A ground-state bootstrap for a spin-½ chain of period two with ZIZ, XX and Z terms

Each cell n ∈ ℤ has two spins ½, with Pauli matrices (Xₙ, Yₙ, Zₙ) and (X′ₙ, Y′ₙ, Z′ₙ), and

H = Σₙ [Z′ₙZ′ₙ₊₁ + XₙX′ₙ − 0.25 Z′ₙ].

Without a trial state, bound ⟨XₙX′ₙ⟩ and the energy per cell, e, in every translation-invariant ground state.

Bounds are rounded outwards (lower ones down, upper ones up). Widths and percentages come from the printed bounds.

A ground state is stationary and no local operator A can lower its energy, so ⟨[H, A]⟩ = 0 and ⟨A†[H, A]⟩ ≥ 0. For example,

[H, Xₙ] = 0,
[H, Zₙ] = 2i(−YₙX′ₙ),
[H, X′ₙ] = 2i(−0.25Y′ₙ + Z′ₙ₋₁Y′ₙ + Y′ₙZ′ₙ₊₁),
[H, Z′ₙ] = 2i(−XₙY′ₙ).

A semidefinite program over locally translation-invariant density matrices on four spins (ordered 1, 1′, 2, …) gives only ⟨XₙX′ₙ⟩ ≥ −1. Each line adds one equation, or the real part of one inequality, rescaled and with its strings translated to the origin. It was picked for its gain and brevity, from up to 12 violated ones tried at that step. Its value at the previous optimum and the program's new bound follow. Any last steps that gained almost nothing are left out.
- A = X₁Y′₁: ⟨4Z′₁ + X₁X′₁ − 4Z′₁X₂X′₂ − 4X₁X′₁Z′₂⟩ = 0 (was −1.00), and now ⟨XₙX′ₙ⟩ ≥ −0.997.

Starting afresh from ⟨XₙX′ₙ⟩ ≤ 1:
- A = Y′₁ − 2iX₁Z′₁: ⟨Z′₁ − 20X₁X′₁ − 8Z′₁Z′₂⟩ ≥ 16 (was −20.00), and now ⟨XₙX′ₙ⟩ ≤ −0.440.

Starting afresh from e ≤ 1.518:
- A = 2Z′₁ + X₁X′₁ + 2iX₁Y′₁: ⟨45Z′₁ − 34X₁X′₁ − 40Z′₁Z′₂ + 8Z′₁X₂X′₂ + 8X₁X′₁Z′₂⟩ ≥ 36 (was −86.00), and now e ≤ −0.523.
- A = X′₁ − iY′₁ − 2X₁Z′₁: ⟨11Z′₁ + 9X₁X′₁ + 8Z′₁Z′₂ + 4Z′₁X₂X′₂ + 4X₁X′₁Z′₂⟩ ≤ −7 (was 2.73), and now e ≤ −0.866.
- A = 2Y₁ + 2Y₁Z′₁ − iZ₁X′₁: ⟨7Z′₁ + 22X₁X′₁ + 8Z′₁Z′₂ − 8Z′₁X₂X′₂ − 8X₁X′₁Z′₂⟩ ≤ −16 (was −1.27), and now e ≤ −0.926.

The state may be averaged over complex conjugation and over the Pauli strings that commute with H, which settles many equations. With the remaining ones that fit the window (for single strings A within it), and the inequalities of all A on k adjacent spins, the bounds are as follows. Widths are those of e, relative to the estimate |e| ≈ 1.27777 from the trial state below.

spins | k | equations | ⟨XₙX′ₙ⟩ | e | width / |e| | time
4 | 2 | 1 | −0.997 to −0.451 | −1.419 to −1.010 | 32% | 0.1 s
5 | 2 | 1 | −0.997 to −0.451 | −1.419 to −1.010 | 32% | 0.09 s
6 | 4 | 6 | −0.908 to −0.518 | −1.3341 to −1.127 | 16% | 0.4 s
7 | 4 | 6 | −0.908 to −0.518 | −1.3341 to −1.127 | 16% | 0.4 s

A matrix-product state of bond dimension 32 has ⟨XₙX′ₙ⟩ = −0.6557 and proves e ≤ −1.27777. On seven spins:

conditions | ⟨XₙX′ₙ⟩
equations only | −0.908 to 0.843
equations, k = 1 | −0.908 to 0.001
equations, k = 2 | −0.908 to −0.493
equations, k = 3 | −0.908 to −0.516
equations, k = 4 | −0.908 to −0.518
e ≤ −1.27777 only | −0.879 to −0.403
equations, k = 4, e ≤ −1.27777 | −0.769 to −0.518

On seven spins positivity alone gives e ≥ −1.3376, and commutators raise that to −1.3341, closing about 6% of its gap to −1.27777. Without a trial state, the best bounds are −0.908 ≤ ⟨XₙX′ₙ⟩ ≤ −0.518 and −1.3341 ≤ e ≤ −1.127. They come from the first table's row for seven spins. The programs' certificates are not printed.